A spin glass with unequal bonds on the square lattice, repeating every 36 sites

The infinite square lattice consists of the integer points (x, y), with metric R² = x² + y². Spins σ = ±1 have H = −Σ J σσ′, with bonds on the pairs at R² = 1. The couplings have periods (6,0) and (0,6). Counting x from 0 along each row, the rows y = 0 to 5 of a cell are abcdef, ghijkl, mnopqr, stuvwx, yzABCD, FGKLMN. Two letters name a bond, which may cross into the next cell. Unless listed, J = 1.

Sample 1: J = −1 on bG, ci, cK, eM, gl, jk, yz, yF, CD, FN, GK; J = −2 on bh, de, AB; J = 2 on bc, dj, hi, nt, qr, uv, uA, vB, BC, LM; J = −3 on aF, cd, pq, pv, vw, CM; J = 3 on ab, ek, gh, jp, kl, lr, mr, ms, ou, rx, zA.
Sample 2: J = −1 on ab, af, bG, fl, gm, hn, kq, nt, qw, uv, uA; J = −2 on bh, cK, dL, jk, ms, tz, CM, MN; J = 2 on bc, ef, ek, fN, gh, gl, jp, mn, xD, yF, AB; J = −3 on kl, vw; J = 3 on aF, cd, dj, pv, vB, AK, CD, GK, LM.
Sample 3: J = −1 on ab, aF, fl, hi, nt, uv, uA, AB, BL, CM; J = −2 on bG, tz, FG; J = 2 on af, ci, fN, hn, lr, vw, vB, yF, zG, BC, CD, GK, MN; J = −3 on cd, ek, io, mn, qr, rx; J = 3 on cK, jk, jp, ms, sx, yz, zA, KL.
Sample 4: J = −1 on ab, gl, hi, mr, ou, CD, CM, KL; J = −2 on ci, dL, ef, yF; J = 2 on gm, kl, mn, vB, wx, zG, FN, LM; J = −3 on dj, hn, qw, BL; J = 3 on ag, eM, fl, jk, jp, ms, op, sy, vw, zA.

Bound each sample's ground-state energy per cell, E₀, over all configurations of the infinite lattice.

Per cell, E = −S + 2W, where S is the sum of the strengths |J|, and W is that sum over the broken (positive) terms. A loop with a negative product of J is frustrated: it must break a bond. If such loops are weighted so that those through each term add to at most its strength, their total weight is at most W. Those tried here repeat no letter, and loops must close in the infinite lattice.

Sample 1 has S = 119. Its shortest candidates have 4 terms (ABLK, BCML, abhg, aflg, bcKG, efNM, glrm, opvu, pqwv, stzy, uvBA, vwCB, wxDC, zAKG), and the best weights give W ≥ 10. Breaking ag, ef, gm, qw, st, uv, wC, BL, GK in every cell would pay for these, but gives eklfNM no break. Allowing up to 6, 8 terms (46, 174 candidates) gives 35/3, 13.
The certificate puts weight 1 on abhg, bcKG, glrm, opvu, pqwv, uvBA, vwCB, ABLK, pqrxwv, afedLMNF, eklfNDCM, mntuAzys, stzGFyDx. So E₀ ≥ −119 + 2·13 = −93.
Setting σ = −1 only on a, b, c, e, f, k, l, m, q, r, s, w, x, y, B, C, D, N breaks ag, gm, mn, pv, st, vB, BL, CD, GK, MN, so W = 13 and E₀ = −93. The shortest loops proved 77% of W.

Sample 2 has S = 113. Its shortest candidates have 4 terms (BCML, afNF, bcih, deML, dekj, efNM, glrm, hion, mrxs, nout, opvu, qrxw, stzy, vwCB), and the best weights give W ≥ 9. Breaking af, de, eM, gm, hi, ou, rx, st, BC in every cell would pay for these, but gives aglfNF no break. Allowing up to 6, 8 terms (50, 180 candidates) gives 19/2, 10.
The certificate puts weight 1 on afNF, bcih, dekj, efNM, glrm, opvu, qrxw, BCML, stzyDx, mntzGFys. So E₀ ≥ −113 + 2·10 = −93.
Setting σ = −1 only on a, e, f, g, h, k, r, s, t, u, w, x, C, D, N, and reversing all spins with each step of (6,0) or (0,6), breaks de, fN, hi, lr, ou, qr, sx, sy, BC, so W = 10 and E₀ = −93. The shortest loops proved 90% of W.

Sample 3 has S = 116. Its shortest candidates have 4 terms (CDNM, abhg, afNF, aflg, bcKG, bcih, cdLK, cdji, dekj, ghnm, ijpo, klrq, mrxs, nout, opvu, stzy, uvBA, yzGF), and the best weights give W ≥ 15. Breaking aF, bc, dj, dL, fl, gh, kl, mr, no, op, st, uA, yF, CM in every cell would pay for these, but gives abGFNf no break. Allowing up to 6, 8, 10 terms (62, 190, 698 candidates) gives 31/2, 31/2, 16.
The certificate puts weight 3/2 on yzGF; 1 on afNF, cdLK, klrq, mrxs; 1/2 on abhg, aflg, bcih, bcKG, cdji, dekj, ghnm, ijpo, nout, stzy, uvBA, CDNM, cdeMLK, glrxsm, hioutn, uvBLKA, yzAKGF, BCDNML, eflrqpjk, abGzyDCMef, mnopvBAzts. So E₀ ≥ −116 + 2·16 = −84.
Setting σ = −1 only on a, c, e, f, g, i, m, r, s, y, z, A, G, K, L, M, N, and reversing all spins with each step of (6,0), breaks af, bc, de, dL, gh, ij, lr, mr, nt, st, uv, yF, DN, so W = 16 and E₀ = −84. The shortest loops proved 94% of W.

Sample 4 has S = 112. Its shortest candidates have 4 terms (abGF, abhg, aflg, deML, dekj, efNM, eflk, ghnm, mrxs, nout, opvu, pqwv, qrxw, wxDC, yDNF, yzGF), and the best weights give W ≥ 11. Breaking af, de, ek, fN, gh, no, pv, rx, wC, yD, FG in every cell would pay for these, but gives hioutn no break. Allowing up to 6, 8, 10 terms (50, 160, 660 candidates) gives 11, 38/3, 13.
The certificate puts weight 1 on abhg, deML, eflk, pqwv, qrxw, wxDC, yzGF, yDNF, mnouAzts, hijkqwvutn; 1/2 on aflg, efNM, aflrmg, agmrlfNF, djklfeML, aglkjdLMNF. So E₀ ≥ −112 + 2·13 = −86.
Setting σ = +1 only on b, c, d, h, q, r, D, F, L, M, N, and reversing all spins with each step of (0,6), breaks de, ef, gh, gl, kq, lr, ou, pq, rx, xD, yD, FG, so W = 13 and E₀ = −86. The shortest loops proved 85% of W.

All this took 2 s.